Free energy of the spin-½ XYZ model on the pyrochlore lattice at T = 10

The infinite pyrochlore lattice has sites A, B, C and D in each cell (x,y,z). The bonds are A–B, A–B(−1,0,0), A–C, A–C(0,−1,0), A–D, A–D(0,0,−1), B–C, B–C(1,−1,0), B–D, B–D(1,0,−1), C–D, C–D(0,1,−1) and their translates, where a bare letter means cell 0. Each site has Pauli matrices X, Y, Z, and H is the sum of −XᵢXⱼ + 2 YᵢYⱼ − 3 ZᵢZⱼ over bonds. Bound f = −T ln tr e^(−H/T) per site.

Bounds are rounded outwards (lower ones down, upper ones up). Gaps and their scale Δ come from the printed numbers, and Δ is rounded up.

Cover the lattice with copies of a tile of N sites. The product of their Gibbs states gives Nf ≤ −T ln tr e^(−H_tile/T) + ⟨cut bonds⟩ (Gibbs–Bogoliubov). For a lower bound, put bonds related by H's symmetries in one class, and divide each coupling in the tile by the share of its class that the tiles keep. H is then the mean of that tiling's symmetric images, and as f is concave in H, Nf is at least the scaled tile's free energy.

The tile 1 = A, 2 = B, 3 = C, 4 = D has these levels.
even number of ↓: −4 − 4√19, −18, 4 (×2), 6 (×3), −4 + 4√19
odd number of ↓: −6, −4 (×3), 2 (×3), 12
The trace is e^(2.14) + e^(9/5) + e^(3/5) + 3e^(2/5) + 3e^(−1/5) + … ≈ 26.882, and the cut bonds average zero, so f ≤ −8.2286. Scaling 1–2, 1–3, 2–3, 1–4, 2–4, 3–4 by 2 makes the trace e^(4.287) + e^(18/5) + e^(6/5) + 3e^(4/5) + 3e^(−2/5) + … ≈ 123.324, so f ≥ −12.0371.

These are the bounds from the most compact tiles found, with times that leave out that search.
N | bonds kept | f ≥ | f ≤ | time
4 | 6 of 12 | −12.0371 | −8.2286 | 0.02 s
8 | 13 of 24 | −11.5556 | −8.3076 | 0.04 s

Now order the sites by z, then y, then x, then letter. Give each a shield, a few earlier sites, and let h be its bonds to earlier sites. By strong subadditivity, f is at least the mean over sites of ⟨h⟩ − T[S(site and shield) − S(shield)]. Each term alone is at least −T ln λmax(R), where R is e^(−h/T) traced over the site.
A has the earlier neighbours B(−1,0,0), C(0,−1,0), D(0,0,−1), and R has eigenvalues 2.156 (×4), 2.511 (×2), 3.134 (×2). Its shield then grows by D(0,1,−1), C(1,−1,0).
B has the earlier neighbours A, C(1,−1,0), D(1,0,−1), and R has eigenvalues 2.156 (×4), 2.511 (×2), 3.134 (×2). Its shield then grows by D(0,1,−1), D(1,1,−1).
C has the earlier neighbours B, A, D(0,1,−1), and R has eigenvalues 2.156 (×4), 2.511 (×2), 3.134 (×2). Its shield then grows by D(0,2,−1), D(−1,2,−1).
D has the earlier neighbours C, B, A, and R has eigenvalues 2.156 (×4), 2.511 (×2), 3.134 (×2). Its shield then grows by D(−1,0,0), D(1,−1,0).
So −(5/2) ln(3.134 × 3.134 × 3.134 × 3.134) gives f ≥ −11.43. The Markov entropy decomposition instead minimizes that mean over density matrices that agree wherever their images under H's symmetries overlap, with shields grown to k sites. Its gap to the best tiling's f ≤ −8.3076 is given relative to Δ = 3.06, the most that the best lower bound lets f lie below −T ln 2.
k | unknown averages | f ≥ | gap/Δ | time
3 | 27 | −10.2846 | 65% | 0.2 s
4 | 273 | −10.0674 | 58% | 2 s
5 | 1419 | −9.9829 | 55% | 23 s

These are some uncertified averages in the density matrices that attain those bounds, with a dash where none of them holds the sites.
average | k = 3 | k = 4 | k = 5
⟨XX⟩ on A, B | 0.133 | 0.117 | 0.116
⟨YY⟩ on A, B | −0.118 | −0.107 | −0.108
⟨ZZ⟩ on A, B | 0.676 | 0.701 | 0.705
⟨ZZ⟩ on A, D(0,1,−1) | 0.779 | 0.699 | 0.668
⟨ZZ⟩ on B(−1,0,0), D(0,1,−1) | – | 0.881 | 0.697
⟨ZZ⟩ on C(0,−1,0), D(0,1,−1) | – | 0.718 | 0.691
⟨ZZ⟩ on D(0,0,−1), D(0,1,−1) | – | 0.705 | 0.687
⟨ZZ⟩ on B, D(0,2,−1) | – | 0.838 | 0.793
⟨ZZ⟩ on A, D(0,2,−1) | – | 0.838 | 0.793

With translations as the only lattice symmetry, k = 3 gives −10.5309. For comparison, the high-temperature series −T ln 2 − 21T⁻¹ − 58T⁻² + (197/2)T⁻³ is no bound. It is set beside the bounds on f here.
T | k = 3 ≥ | tiles ≤ | series
40 | −28.387 | −28.028 | −28.286
20 | −15.319 | −14.503 | −15.046
10 | −10.285 | −8.307 | −9.513
5 | −9.610 | −6.135 | −9.198
5/2 | −9.793 | −5.659 | −13.109